Bottom of the lowest band, from local energies, in a body-centred tetragonal lattice with space group I4₁22

A particle in the infinite continuum has H = −∇² + V, where

V = −2 C₁ − 0.5 C₂
C₁ = sin x sin y
C₂ = cos x cos z + cos x sin z + cos y cos z − cos y sin z

The coordinates are the phases bᵢ·r of the conventional cell's reciprocal basis, so ∇² = ∂x² + ∂y² + 1.5∂z², with energies in units of ħ²b₁²/2m. Reciprocal vectors G = (h, j, l) have integer entries with h + j + l even, and |G|² = h² + j² + 1.5l². Bound the least energy E₀, which is measured from V's mean.

Bounds are rounded outwards (lower ones down, upper ones up). Percentages come from the printed numbers.

Term by term V ≥ −(2×1 + 0.5×4) = −4, and subdividing the cell proves V ≥ v = −2.13. To improve on E₀ ≥ −2.13, write H = (∇ + ∇S)†·(∇ + ∇S) + ε, with S real and periodic. Here ε = V + ∇²S − |∇S|² is the local energy of exp(−S). The first term is nonnegative and annihilates exp(−S), so min ε ≤ E₀ ≤ max ε (Barta).

Build S from C₁ and C₂. Each symmetrized wave C below has −∇²C = tC, so its coefficient in ∇Cᵢ·∇Cⱼ is that in CᵢCⱼ times (tᵢ + tⱼ − t)/2.

wave | t | size at most
C₁ | 2 | 1
C₂ | 2.5 | 4
C₃ = cos 2x + cos 2y | 4 | 2
C₄ = cos(2x + y) cos z − cos(2x − y) sin z + cos(x + 2y) cos z + cos(x − 2y) sin z | 6.5 | 4
C₅ = cos(2x + y) sin z − cos(2x − y) cos z − cos(x + 2y) sin z − cos(x − 2y) cos z | 6.5 | 4
C₆ = cos 2x cos 2y | 8 | 1
C₇ = cos x cos y cos 2z | 8 | 1
C₈ = cos 2x sin 2z − cos 2y sin 2z | 10 | 2

C₁² = 1/4 − (1/4) C₃ + (1/4) C₆, so |∇C₁|² = 1/2 − (1/2) C₆
C₁C₂ = −(1/4) C₄ − (1/4) C₅, so ∇C₁·∇C₂ = (1/4) C₄ + (1/4) C₅
C₂² = 1 + (1/2) C₃ + 2 C₇ + (1/2) C₈, so |∇C₂|² = 5/2 + (1/4) C₃ − 3 C₇ − (5/4) C₈

For S = s₁C₁ + s₂C₂, ε has mean −0.5 s₁² − 2.5 s₂², and its terms include C₁ times −2 − 2 s₁ and C₂ times −0.5 − 2.5 s₂.

The coefficients −1 and −0.2 would make ∇²S cancel V. Tuned for a term-by-term estimate, S = −0.6 C₁ − 0.2 C₂ gives
ε = −0.28 − 0.8 C₁ − 0.01 C₃ − 0.06 C₄ − 0.06 C₅ + 0.18 C₆ + 0.12 C₇ + 0.05 C₈.
The waves add up to at most 1.7000 in size, so E₀ ≥ −1.980.

Tuned for the true minimum, S = −0.7 C₁ − 0.15 C₂ gives
ε = −0.30125 − 0.6 C₁ − 0.125 C₂ − 0.005625 C₃ − 0.0525 C₄ − 0.0525 C₅ + 0.245 C₆ + 0.0675 C₇ + 0.028125 C₈.
Subdivision proves −0.765 ≤ ε ≤ 0.63 everywhere.

Since min ε is concave in S, it can be maximized numerically, and then proved by subdivision. The listed waves join S in order of their terms' sizes in the last ε above. The shortfall is measured from the upper end of −0.52640 ≤ E₀ ≤ −0.52639, which Ritz's method and a Schur complement give in 673 fully symmetric functions (the ground state is positive, so it has that symmetry).

waves in S | rounded coefficients of C₁, C₂ | E₀ ≥ | relative shortfall | time
C₁ and C₂ | −0.69, −0.15 | −0.764 | 45% | 0.1 s
+ C₄, C₆ | −0.82, −0.16 | −0.631 | 20% | 0.9 s
+ C₃, C₅, C₇, C₈ | −0.87, −0.17 | −0.579 | 10% | 0.4 s
+ 8 more from the previous row's ε | −0.91, −0.18 | −0.542 | 3.0% | 0.6 s
+ 16 more from the previous row's ε | −0.93, −0.18 | −0.5307 | 0.82% | 1.3 s

The dual of the first row minimizes the energy over densities subject only to the uncertainty relation ⟨−∇²⟩ ≥ ⟨C₁⟩²/⟨1/2 − (1/2) C₆⟩ and those for other mixtures of C₁ and C₂. These means are uncertified:

mean of | relaxed density | ground state
C₁ | 0.50 | 0.40
C₂ | 0.36 | 0.28
−∇² | 0.41 | 0.41

Second-order perturbation theory gives −2²×(1/4)/2 − 0.5²×1/2.5 ≈ −0.6000, which is provably too low, by about 14% of |E₀|.